Necessary and sufficient conditions for the well e^(−r) − e^(−2r) to bind

In the continuum in three dimensions, H = −∇² − g v(r) (ħ = 1, mass ½), with v(r) = e^(−r) − e^(−2r). For angular momenta ℓ = 0, 1, 2, 3, 4, 6 and 10, bound the coupling at which the first bound state appears.

Bounds and their coefficients are rounded outwards (lower bounds down, sufficient couplings up). The table of lower bounds and the errors come from the printed numbers.

With t = ln r and λ = ℓ + ½, a sector binds exactly when some w(t), which stands for √r times the radial function, has ∫(w′² + λ²w²) dt < g∫q w² dt, where q = r²v. Hölder's inequality and the sharp Sobolev inequality on the line then require g^p I(p) ≥ C(2λ)^(2p−1), with I(p) = ∫q^p dt and C = p^p Γ(p)²/((p − 1)^(p−1) Γ(2p)) (Glaser–Martin–Grosse–Thirring). p = 1 is Bargmann's condition.

I(1) = ∫ [r e^(−r) − r e^(−2r)] dr = 1 − 1/4 = 3/4 = 0.75, so g ≥ 8λ/3
I(5/4) = ∫ r^(3/2) (e^(−r) − e^(−2r))^(5/4) dr ≈ 0.555050, so g ≥ 4.1294λ^(6/5)
I(3/2) = ∫ r²(e^(−r) − e^(−2r))^(3/2) dr ≈ 0.419888, so g ≥ 4.5543λ^(4/3)
I(2) = ∫ [r³e^(−2r) − 2r³e^(−3r) + r³e^(−4r)] dr = 3/8 − 4/27 + 3/128 = 865/3456 ≈ 0.250289, so g ≥ 4.6161λ^(3/2)
I(3) = ∫ [r⁵e^(−3r) − 3r⁵e^(−4r) + 3r⁵e^(−5r) − r⁵e^(−6r)] dr = 40/243 − 45/512 + 72/3125 − 5/1944 = 4198453/43200000 ≈ 0.0971864, so g ≥ 4.1999λ^(5/3)
I(4) = ∫ [r⁷e^(−4r) − 4r⁷e^(−5r) + 6r⁷e^(−6r) − 4r⁷e^(−7r) + r⁷e^(−8r)] dr = 315/4096 − 4032/78125 + 35/1944 − 2880/823543 + 315/1048576 ≈ 0.0401021, so g ≥ 3.8344λ^(7/4)
I(6) = ∫ [r¹¹e^(−6r) − 6r¹¹e^(−7r) + 15r¹¹e^(−8r) − 20r¹¹e^(−9r) + 15r¹¹e^(−10r) − 6r¹¹e^(−11r) + r¹¹e^(−12r)] dr ≈ 0.00744739, so g ≥ 3.3762λ^(11/6)
p → ∞ is Hardy's bound. q peaks at r ≈ 2.26, where dq/dr = 2r(r − 1)e^(−2r) − r(r − 2)e^(−r) vanishes, and q ≤ 1297/2717 gives g ≥ 2.0948λ².

The resulting lower bounds on g are:
ℓ | p = 1 | 5/4 | 3/2 | 2 | 3 | 4 | 6 | ∞
0 | 1.33 | 1.797 | 1.807 | 1.63 | 1.32 | 1.13 | 0.947 | 0.523
1 | 4.00 | 6.71 | 7.82 | 8.480 | 8.25 | 7.79 | 7.10 | 4.71
2 | 6.66 | 12.3 | 15.4 | 18.2 | 19.340 | 19.05 | 18.1 | 13.0
3 | 9.33 | 18.5 | 24.2 | 30.2 | 33.88 | 34.341 | 33.56 | 25.6
4 | 12.0 | 25.1 | 33.8 | 44.0 | 51.5 | 53.31 | 53.20 | 42.4
6 | 17.3 | 39.0 | 55.2 | 76.4 | 95.0 | 101.4 | 104.41 | 88.5
10 | 28.0 | 69.3 | 104 | 157 | 211 | 234 | 251.5 | 230

Martin's s-wave condition is g² ∫v dr ∫r²v dr ≥ 1. Here ∫v dr = 1 − 1/2 = 1/2 = 0.5 and ∫r²v dr = 2 − 1/4 = 7/4 = 1.75, so g ≥ 1.06.

Any trial w gives a sufficient coupling, the left side's integral over the right's. Calogero's has a kink at r = R, and the Sobolev optimizers are smooth.
ℓ = 0: √min(r/R, R/r) with R = 2.1 gives 1/0.48108, or 2.08. √sech(ln(r/2)) gives (3π/8)/0.641373, or 1.8369.
ℓ = 1: min(r/R, R/r)^(3/2) with R = 2.2 gives 3/0.26239, or 11.44. sech(3 ln(r/2.1)/2) gives 4/0.467398, or 8.559.
ℓ = 2: min(r/R, R/r)^(5/2) with R = 2.2 gives 5/0.17501, or 28.6. sech²(5 ln(r/2.2)/4) gives 8/0.412653, or 19.387.
ℓ = 3: min(r/R, R/r)^(7/2) with R = 2.2 gives 7/0.12989, or 53.9. sech³(7 ln(r/2.2)/6) gives (64/5)/0.372078, or 34.402.
ℓ = 4: min(r/R, R/r)^(9/2) with R = 2.2 gives 9/0.10283, or 87.6. sech³(3 ln(r/2.2)/2) gives (576/35)/0.306156, or 53.76.
ℓ = 6: min(r/R, R/r)^(13/2) with R = 2.2 gives 13/0.072280, or 180. sech⁵(13 ln(r/2.2)/10) gives (6656/231)/0.275549, or 104.569.
ℓ = 10: min(r/R, R/r)^(21/2) with R = 2.2 gives 21/0.045152, or 466. sech⁸(21 ln(r/2.2)/16) gives (688128/12155)/0.220423, or 256.84.

A validated node count gives the true thresholds, and relative errors are measured from the middle of its interval. The table has them for the better upper bound and for the best finite p above. Its last columns share out the latter's loss, unless that is negligible, between the two inequalities, in the true state (uncertified).
ℓ | between | upper bound's error | p | its error | Hölder's share | Sobolev's
0 | 1.82839 and 1.82840 | 0.47% | 3/2 | 1.2% | 75% | 25%
1 | 8.5306 and 8.5307 | 0.33% | 2 | 0.59% | 66% | 34%
2 | 19.3703 and 19.3704 | 0.086% | 3 | 0.16% | 77% | 23%
3 | 34.3797 and 34.3798 | 0.065% | 4 | 0.11% | 72% | 28%
4 | 53.569 and 53.570 | 0.36% | 4 | 0.48% | 57% | 43%
6 | 104.5071 and 104.5072 | 0.059% | 6 | 0.093% | 61% | 39%
10 | 256.640 and 256.641 | 0.078% | 6 | 2.0% | 52% | 48%